The best order of 6 unequal parallel dipoles on a ring

6 classical particles move on a circle of radius 1: 3 of kind A (moment q = 1) and 3 of kind B (moment q = 2). A pair at chord distance r adds qq′/r³. Find the order in the ground state, and enclose its energy E₀.

Bounds, including the cost of other orders, are rounded outwards (lower ones down, upper ones up), and the closest rival's energy down and its slack up. Percentages come from the printed bounds.

Clusters first. Each pair is best off diametrically opposite, which gives AA 3 × 0.125, AB 9 × 0.25, BB 3 × 0.5. So E₀ ≥ 4.125. The sum of a triple's three such pair energies has the minimum (certified as below) AAA 0.577 (×1), AAB 0.943 (×9), ABB 1.503 (×9), BBB 2.309 (×1). Each pair lies in 4 triples, and dividing the total by 4 gives E₀ ≥ 6.22. The 15 clusters of 4, divided by 6, give 8.82. The 6 clusters of 5, divided by 4, give 11.97.

In a fixed cyclic order a pair's angle θ stays between 0 and 2π, and with r = 2 sin(θ/2) its energy has a second derivative of at least (3/32)qq′. Under shifts δ with Σqδ = 0, the pairs' Taylor terms ½ × (3/32)qq′(δ − δ′)² add up to (27/64)Σqδ², as Σq = 9. So trial angles with net torques G (per radian) bound their whole order by E ≥ E_trial − Σ (16/27)G²/q. Take ABABAB at 0, 60, 120, 180, 240, 300 degrees. For each later particle, a row gives the distance, the pair energy and the torque on that particle, each calculated from the angles.
A₁ | 1, 2, 5.19615 | 1.73205, 0.19245, 0.16667 | 2, 0.25, 0 | 1.73205, 0.19245, −0.16667 | 1, 2, −5.19615
B₂ | 1, 2, 5.19615 | 1.73205, 0.7698, 0.66667 | 2, 0.25, 0 | 1.73205, 0.7698, −0.66667
A₃ | 1, 2, 5.19615 | 1.73205, 0.19245, 0.16667 | 2, 0.25, 0
B₄ | 1, 2, 5.19615 | 1.73205, 0.7698, 0.66667
A₅ | 1, 2, 5.19615
The torques on each particle cancel, so there is no slack.
The rows' pair energies sum to 4.6349 + 3.7896 + 2.44245 + 2.7698 + 2. The minimum for ABABAB is therefore in [15.63675, 15.63676].

trial for ABABAB | lower | upper | gap/E₀
equal spacing | 15.63675 | 15.63676 | only rounding
Measured from the final upper bound, the cluster bounds leave 74%, 60%, 44% and 23%.

The closest rival, AABABB, taken at 0, 50.7, 110.2, 170.1, 230.1, 300.3, has the torques 0.00197, −0.02871, 0.0118, −0.01243, 0.01827, 0.00911, so it can't go below its energy less its slack, 15.7287 − 0.0008 = 15.7279. Certifying all 3 orders (up to rotation and reflection) at their equilibria, in interval arithmetic, took under 0.01 s.
rank | order | spacings, each to the nearest degree | E, at least
1 | ABABAB | 60, 60, 60, 60, 60, 60 | 15.63675
2 | AABABB | 51, 60, 60, 60, 70, 60 | 15.7287
3 | AAABBB | 50, 50, 59, 70, 70, 59 | 15.844
The first equilibrium's energy is at most 15.63676. So 15.63675 ≤ E₀ ≤ 15.63676, and the ground state is ABABAB. Any inequivalent order costs at least 0.091 more, about 0.58% of E₀.